Stability against breakup of charges (+3, +3, −2, −4) of masses (∞, 1, 1, 1) in a plane

Four point charges move in a continuous plane, with H = Σ pᵢ²/2mᵢ + Σᵢ<ⱼ qᵢqⱼ/rᵢⱼ and ħ = 1. Particles 1 to 4 have charges +3, +3, −2, −4 and masses ∞, 1, 1, 1. E is the bottom of the spectrum. Labels such as 13 name groups of particles. Is there a bound state, and by how much?

All bounds are rounded outwards (lower ones down, upper ones up). Percentages come from the printed numbers and, except the first trial function's, are rounded down.

By the HVZ theorem the continuum starts at the lowest breakup into two fragments. A trial energy proves binding only against lower bounds on those. A fragment with no attraction counts as 0, and a pair with attraction −g/r and ν = 1/mᵢ + 1/mⱼ has −2g²/ν. Triples are bounded below by a verified local energy (Barta) or by their pairs. Upper bounds come from Gaussians or from their own breakups. Rounded outwards:
13: g = 6, ν = 1, energy −72
14: g = 12, ν = 1, energy −288
23: g = 6, ν = 2, energy −36
24: g = 12, ν = 2, energy −144
123: [−72.11, −72.00], not shown to be below its pair 13
124: [−314.12, −312.52], at least 8.5% below its pair 14
134: [−288.44, −288.00], not shown to be below its pair 14
234: [−144.23, −144.00], not shown to be below its pair 24

The breakups are:
fragments | their charges | energy
14 + 23 | −1, +1 | −324
124 + 3 | +2, −2 | [−314.12, −312.52]
134 + 2 | −3, +3 | [−288.44, −288.00]
13 + 24 | +1, −1 | −216
234 + 1 | −3, +3 | [−144.23, −144.00]
123 + 4 | +4, −4 | [−72.11, −72.00]
12 + 34 | +6, −6 | 0
The lowest is 14 + 23. If the lowest breakup has oppositely charged fragments, their 1/r tail binds them. Here every breakup is of that type. So the system is bound whatever a trial function gives.

A first trial function is exp(−Σ aᵢⱼrᵢⱼ²), with a₁₃ = 1.3, a₁₄ = 230, a₂₃ = 14, a₂₄ = 1.1 and the rest zero. Its kinetic energy is Σaν ≈ (1.3 × 1 + 230 × 1 + 14 × 2 + 1.1 × 2) ≈ 262. Each ⟨1/r⟩ is √(2π/Ω), where Ω is the pair's resistance in a network of conductances aᵢⱼ: Ω₁₂ = 0.4378, Ω₁₃ = 0.4319, Ω₁₄ = 0.004337, Ω₂₃ = 0.06852, Ω₂₄ = 0.4379, Ω₃₄ = 0.4324. The potential energy is 9 × 3.788 − 6 × 3.814 − 12 × 38.06 − 6 × 9.576 − 12 × 3.788 + 8 × 3.812 ≈ −518. The total, about −256, is 21% short of −324.00.

Sums of such Gaussians, with every aᵢⱼ locally optimized as a random search adds terms, under a growing cap on their widths, give in ball arithmetic the upper bounds U. Margins are relative, and rounded down.
Gaussians | U | margin below −324.00 | seconds
1 | −257 | −20.7% | 0.02
3 | −315 | −2.78% | 0.05
8 | −330 | 1.85% | 0.2
20 | −339.31 | 4.72% | 0.5
60 | −341.57 | 5.42% | 1.5
200 | −341.84 | 5.50% | 7.2

U first passes −324.00 with eight Gaussians. The system is bound, by at least 17.8. A separate splitting of H into triples gives E ≥ −369.6, so the binding energy is at most 45.6.

In the last trial state (⟨1/r⟩ is rounded so as to raise the energy, and ⟨r⟩ is uncertified):
pairs | qᵢqⱼ | ⟨1/r⟩ | ⟨r⟩ | ⟨r⟩ of the pair alone
12 | +9 | 11.885 | 0.136 | –
13 | −6 | 11.061 | 0.173 | 0.0833
14 | −12 | 45.755 | 0.0447 | 0.0417
23 | −6 | 11.811 | 0.165 | 0.167
24 | −12 | 14.776 | 0.135 | 0.0833
34 | +8 | 9.1209 | 0.181 | –